Order of two Bloch levels at k = (1/2, 1/2, 0) in a base-centred orthorhombic lattice with space group C222₁

A particle in the infinite continuum has H = −∇² + V, with

V = −0.6 C₁ − 0.8 C₂ + 0.3 C₃
C₁ = cos x cos y
C₂ = cos x sin y sin z
C₃ = sin 2x cos z

The coordinates are the phases bᵢ·r of the conventional cell's reciprocal basis, so ∇² = ∂x² + 1.5∂y² + 2∂z², with energies in units of ħ²b₁²/2m. Reciprocal vectors G = (h, j, l) have integer entries with h + j even, and |G|² = h² + 1.5j² + 2l².

At Bloch vector k = (1/2, 1/2, 0), sector A is even under (x, y, z) → (−x, −y, z + π). Sector B is odd under (−x, −y, z + π). Bound their lowest levels, E_A and E_B, and Δ = E_B − E_A.

Bounds are rounded outwards (lower ones down, upper ones up). Percentages, and bounds on Δ for this V, come from the printed numbers.

Term by term V ≥ −(0.6×1 + 0.8×1 + 0.3×1) = −1.7, and subdividing the cell proves V ≥ v = −1.01.

Sector A has symmetrized waves of kinetic energy 0.625, 2.625, 2.625, …, of which 16 are needed.

function | kinetic energy t | mean square
f₁ = cos(x/2 + y/2) | 0.625 | 1/2
f₂ = cos(3x/2 − y/2) | 2.625 | 1/2
f₃ = sin(x/2 + y/2) sin z | 2.625 | 1/4
f₄ = sin(x/2 + y/2) cos z | 2.625 | 1/4
f₅ = cos(x/2 − 3y/2) | 3.625 | 1/2
f₆ = sin(3x/2 − y/2) sin z | 4.625 | 1/4
f₇ = sin(3x/2 − y/2) cos z | 4.625 | 1/4
f₈ = cos(3x/2 + 3y/2) | 5.625 | 1/2
f₉ = sin(x/2 − 3y/2) sin z | 5.625 | 1/4
f₁₀ = cos(5x/2 + y/2) | 6.625 | 1/2
f₁₁ = sin(3x/2 + 3y/2) sin z | 7.625 | 1/4
f₁₂ = sin(5x/2 + y/2) sin z | 8.625 | 1/4
f₁₃ = sin(5x/2 + y/2) cos z | 8.625 | 1/4
f₁₄ = cos(5x/2 − 3y/2) | 9.625 | 1/2
f₁₅ = sin(5x/2 − 3y/2) sin z | 11.625 | 1/4
f₁₆ = sin(7x/2 − y/2) cos z | 14.625 | 1/4

C₁f₁ = (1/4) f₁ + (1/4) f₂ + (1/4) f₅ + (1/4) f₈
C₂f₁ = (1/4) f₃ − (1/4) f₆ − (1/4) f₉ + (1/4) f₁₁
C₃f₁ = (1/2) f₇ + (1/2) f₁₃
Vf₁ = −0.15 f₁ − 0.15 f₂ − 0.2 f₃ − 0.15 f₅ + 0.2 f₆ + 0.15 f₇ − 0.15 f₈ + 0.2 f₉ − 0.2 f₁₁ + 0.15 f₁₃
C₁f₂ = (1/4) f₁ + (1/4) f₅ + (1/4) f₁₀ + (1/4) f₁₄
C₂f₂ = (1/4) f₃ − (1/4) f₉ + (1/4) f₁₂ − (1/4) f₁₅
C₃f₂ = (1/2) f₄ + (1/2) f₁₆
Vf₂ = −0.15 f₁ − 0.2 f₃ + 0.15 f₄ − 0.15 f₅ + 0.2 f₉ − 0.15 f₁₀ − 0.2 f₁₂ − 0.15 f₁₄ + 0.2 f₁₅ + 0.15 f₁₆

So f₁ has energy θ = 0.625 − 0.15 = 0.475, and squared couplings (after normalization) w₂ = 0.15² = 0.0225, w₃ = 0.2²/2 = 0.02, w₅ = 0.15² = 0.0225, w₆ = 0.2²/2 = 0.02, w₇ = 0.15²/2 = 0.01125, w₈ = 0.15² = 0.0225, w₉ = 0.2²/2 = 0.02, w₁₁ = 0.2²/2 = 0.02 and w₁₃ = 0.15²/2 = 0.01125. Orthogonal to f₁ and f₂, H ≥ t + v ≥ 2.625 − 1.01 = 1.615. So E = 0.4083 is a lower bound if the Schur complement of H − E on f₁ and f₂ is nonnegative. Each other function lowers that by at most the product of its couplings over t + v − E, which leaves 1/2 × [[a, b], [b, c]], with
a = 0.0667 − 0.02/1.2067 − 0.0225/2.2067 − 0.03125/3.2067 − 0.0425/4.2067 − 0.02/6.2067 − 0.01125/7.2067 ≥ 0.01529
c = 2.2167 − 0.03125/1.2067 − 0.0225/2.2067 − 0.02/4.2067 − 0.0225/5.2067 − 0.02/7.2067 − 0.0225/8.2067 − 0.02/10.2067 − 0.01125/13.2067 ≥ 2.1632
|b| = |−0.15 − 0.02/1.2067 − 0.0225/2.2067 − 0.02/4.2067| ≤ 0.18153
As a > 0 and ac ≥ b², E_A ≥ 0.4083. From above, f₁ + u f₂ has energy (0.475 − 0.3 u + 2.625 u²)/(1 + u²), and u = 0.069 gives E_A ≤ 0.4646.

Sector B starts at t = 0.625, 2.625, 2.625, …, of which 16 are needed.

function | t | mean square
g₁ = sin(x/2 + y/2) | 0.625 | 1/2
g₂ = sin(3x/2 − y/2) | 2.625 | 1/2
g₃ = cos(x/2 + y/2) cos z | 2.625 | 1/4
g₄ = cos(x/2 + y/2) sin z | 2.625 | 1/4
g₅ = sin(x/2 − 3y/2) | 3.625 | 1/2
g₆ = cos(3x/2 − y/2) cos z | 4.625 | 1/4
g₇ = cos(3x/2 − y/2) sin z | 4.625 | 1/4
g₈ = sin(3x/2 + 3y/2) | 5.625 | 1/2
g₉ = cos(x/2 − 3y/2) sin z | 5.625 | 1/4
g₁₀ = sin(5x/2 + y/2) | 6.625 | 1/2
g₁₁ = cos(3x/2 + 3y/2) sin z | 7.625 | 1/4
g₁₂ = cos(5x/2 + y/2) cos z | 8.625 | 1/4
g₁₃ = cos(5x/2 + y/2) sin z | 8.625 | 1/4
g₁₄ = sin(5x/2 − 3y/2) | 9.625 | 1/2
g₁₅ = cos(5x/2 − 3y/2) sin z | 11.625 | 1/4
g₁₆ = cos(7x/2 − y/2) cos z | 14.625 | 1/4

C₁g₁ = −(1/4) g₁ + (1/4) g₂ − (1/4) g₅ + (1/4) g₈
C₂g₁ = (1/4) g₄ + (1/4) g₇ − (1/4) g₉ − (1/4) g₁₁
C₃g₁ = (1/2) g₆ − (1/2) g₁₂
Vg₁ = 0.15 g₁ − 0.15 g₂ − 0.2 g₄ + 0.15 g₅ + 0.15 g₆ − 0.2 g₇ − 0.15 g₈ + 0.2 g₉ + 0.2 g₁₁ − 0.15 g₁₂
C₁g₂ = (1/4) g₁ + (1/4) g₅ + (1/4) g₁₀ + (1/4) g₁₄
C₂g₂ = −(1/4) g₄ + (1/4) g₉ − (1/4) g₁₃ + (1/4) g₁₅
C₃g₂ = (1/2) g₃ − (1/2) g₁₆
Vg₂ = −0.15 g₁ + 0.15 g₃ + 0.2 g₄ − 0.15 g₅ − 0.2 g₉ − 0.15 g₁₀ + 0.2 g₁₃ − 0.15 g₁₄ − 0.2 g₁₅ − 0.15 g₁₆

Here θ = 0.625 + 0.15 = 0.775, and w₂ = 0.15² = 0.0225, w₄ = 0.2²/2 = 0.02, w₅ = 0.15² = 0.0225, w₆ = 0.15²/2 = 0.01125, w₇ = 0.2²/2 = 0.02, w₈ = 0.15² = 0.0225, w₉ = 0.2²/2 = 0.02, w₁₁ = 0.2²/2 = 0.02 and w₁₂ = 0.15²/2 = 0.01125. Keeping g₁ and g₂, with E = 0.7078 below 2.625 − 1.01:
a = 0.0672 − 0.02/0.9072 − 0.0225/1.9072 − 0.03125/2.9072 − 0.0425/3.9072 − 0.02/5.9072 − 0.01125/6.9072 ≥ 0.00671
c = 1.9172 − 0.03125/0.9072 − 0.0225/1.9072 − 0.02/3.9072 − 0.0225/4.9072 − 0.02/6.9072 − 0.0225/7.9072 − 0.02/9.9072 − 0.01125/12.9072 ≥ 1.85262
|b| = |−0.15 + 0.02/0.9072 + 0.0225/1.9072 + 0.02/3.9072| ≤ 0.11104
As a > 0 and ac ≥ b², E_B ≥ 0.7078. From above, g₁ + u g₂ has energy (0.775 − 0.3 u + 2.625 u²)/(1 + u²), and u = 0.081 gives E_B ≤ 0.7630.

So far 0.2432 ≤ Δ ≤ 0.3547, which already puts A lower. Now let P project on a sector's n functions of least kinetic energy, listed above or not. Ritz's upper bound ignores the rest. Schur's lower bound keeps the couplings to them, but lowers V to −1.01 among them. Aronszajn's lowers W = V + 1.01 ≥ 0 to WP(PWP)⁻¹PW, and also bounds the second level, which Temple's inequality needs.

sector | n | Ritz (upper) | Schur | Aronszajn | Temple | (upper − best lower)/splitting | time
A | 1 | 0.475 | 0.405 | 0.410 | 0.325 | 22% | 8 ms
A | 4 | 0.455 | 0.419 | 0.421 | 0.389 | 11% | 8 ms
A | 10 | 0.4321 | 0.4265 | 0.4266 | 0.4145 | 1.9% | 6 ms
A | 28 | 0.427288 | 0.427246 | 0.427247 | 0.427016 | 0.014% | 8 ms
A | 63 | 0.42725023 | 0.42724952 | 0.42724952 | 0.42724254 | 0.00024% | 19 ms
B | 1 | 0.775 | 0.690 | 0.696 | 0.572 | 27% | 4 ms
B | 4 | 0.754 | 0.714 | 0.716 | 0.670 | 13% | 4 ms
B | 10 | 0.7280 | 0.7234 | 0.7234 | 0.7097 | 1.5% | 5 ms
B | 28 | 0.724084 | 0.724039 | 0.724040 | 0.723713 | 0.015% | 7 ms
B | 63 | 0.72404339 | 0.72404283 | 0.72404283 | 0.72403563 | 0.00019% | 13 ms

Hence 0.29679260 ≤ Δ ≤ 0.29679387, and A is lower. Among all the levels at this k (uncertified), E_A is band 1 and E_B is band 2.

First-order perturbation theory gives Δ = 0.3. Second order gives 0.475 − 0.0425/2 − 0.0225/3 − 0.03125/4 − 0.0425/5 − 0.02/7 − 0.01125/8 ≈ 0.42567 for A, which is provably too low, by about 0.53% of |Δ|. For B it gives 0.775 − 0.0425/2 − 0.0225/3 − 0.03125/4 − 0.0425/5 − 0.02/7 − 0.01125/8 ≈ 0.72567, which is provably too high, by about 0.55% of |Δ|.

With λV in place of V, second order predicts Δ ≈ 0.3 λ.

λ | predicted | certified Δ
−1 | −0.300 | [−0.297, −0.296]
0.25 | 0.0750 | [0.0749, 0.0750]
0.5 | 0.150 | [0.149, 0.150]
1 | 0.300 | [0.296, 0.297]
2 | 0.600 | [0.571, 0.572]
4 | 1.20 | [0.928, 0.929]